An electron in an island with two mirror planes and 11 facets

In nm, the crystal is cut out by z ≥ 0, x ≤ 5, y ≤ 3, x + z ≤ 7 and x + y + z ≤ 9, with their images under sign changes of x and y. Bound the lowest eigenvalue λ of the continuum −∇² with hard walls, and the confinement energy 38.1λ/m meV for an effective mass of m = 0.13 electron masses.

Bounds are rounded outwards (lower ones down, upper ones up). Gaps, percentages and energies in meV come from the printed bounds.

facet | copies | corners | area | distance from (0, 0, 3) | copies×area/distance
z = 0 | 1 | (−5, −3, 0), (5, −3, 0), (5, 3, 0), (−5, 3, 0) | 60 | 3 | 20
x = 5 | 2 | (5, −3, 0), (5, 3, 0), (5, 3, 1), (5, 2, 2), (5, −2, 2), (5, −3, 1) | 11 | 5 | 22/5
y = 3 | 2 | (−5, 3, 0), (−5, 3, 1), (0, 3, 6), (5, 3, 1), (5, 3, 0) | 35 | 3 | 70/3
x + z = 7 | 2 | (5, −2, 2), (5, 2, 2), (0, 2, 7), (0, −2, 7) | 20√2 | 2√2 | 20
x + y + z = 9 | 4 | (5, 2, 2), (5, 3, 1), (0, 3, 6), (0, 2, 7) | 5√3 | 2√3 | 10

The volume is 60 + 110/3 + 70 + 160/3 + 40 = 260, and a ball of that volume has a lower level (Faber–Krahn), so λ ≥ 0.6295. A trial state that is constant on scaled copies of the surface gives λ ≤ π²Σ(area/distance)/(3×volume) ≈ π²×77.733/(3×260.00), at most 0.9836.

The section at height z has the area S = 60 for 0 ≤ z ≤ 1, 58 + 4z − 2z² for 1 ≤ z ≤ 2, 82 − 12z for 2 ≤ z ≤ 6 and 154 − 36z + 2z² for 6 ≤ z ≤ 7. By Faber–Krahn in the plane it costs at least V = (2.4048255…)²π/S, so the lowest level of −f″ + Vf is a lower bound. With each slab's least V, integrate −f″ + Vf = 0.654f downwards from f(7) = 0:

down to z | largest S | V ≥ | −f′/f
6.8 | 1.680 | 10.8 | 5.66
6.4 | 5.520 | 3.29 | 2.20
6 | 10.00 | 1.81 | 1.44
5.6 | 14.80 | 1.22 | 1.06
5.2 | 19.60 | 0.926 | 0.826
4.8 | 24.40 | 0.744 | 0.648
4.4 | 29.20 | 0.622 | 0.504
4 | 34.00 | 0.534 | 0.379
3.6 | 38.80 | 0.468 | 0.264
3.2 | 43.60 | 0.416 | 0.151
2.8 | 48.40 | 0.375 | 0.036
2.4 | 53.20 | 0.341 | −0.090
2 | 58.00 | 0.313 | −0.238
1.6 | 59.28 | 0.306 | −0.421
1.2 | 59.92 | 0.303 | −0.681
0.8 | 60.00 | 0.302 | −1.14
0.4 | 60.00 | 0.302 | −2.40
0 | 60.00 | 0.302 | −120

With no node, λ ≥ 0.654. Among states even under x → −x and y → −y, Liu's Crouzeix–Raviart bound (10710 faces) puts the first two levels above 0.715 and 1.34. Given the second, Lehmann–Goerisch turns each Ritz upper bound into a lower one, here with polynomials on 73 tetrahedra:

degree | functions | lower | upper | gap/upper | time
2 | 87 | 0.757 | 0.804 | 5.8% | 20 ms
3 | 304 | 0.7823 | 0.7835 | 0.15% | 50 ms
4 | 734 | 0.78289 | 0.78308 | 0.024% | 70 ms
6 | 2525 | 0.782993 | 0.783012 | 0.0024% | 0.4 s

With 0.782993 ≤ λ ≤ 0.783012, the energy is 229.477 to 229.483 meV, of which Faber–Krahn proves 80% and the slices 84%. The lowest level that is odd under x → −x lies in [1.29810, 1.29881], by the same method, so it is 150.96 to 151.18 meV higher. The lowest level that is odd under y → −y lies in [1.6131, 1.6171], by the same method, so it is 243.2 to 244.5 meV higher.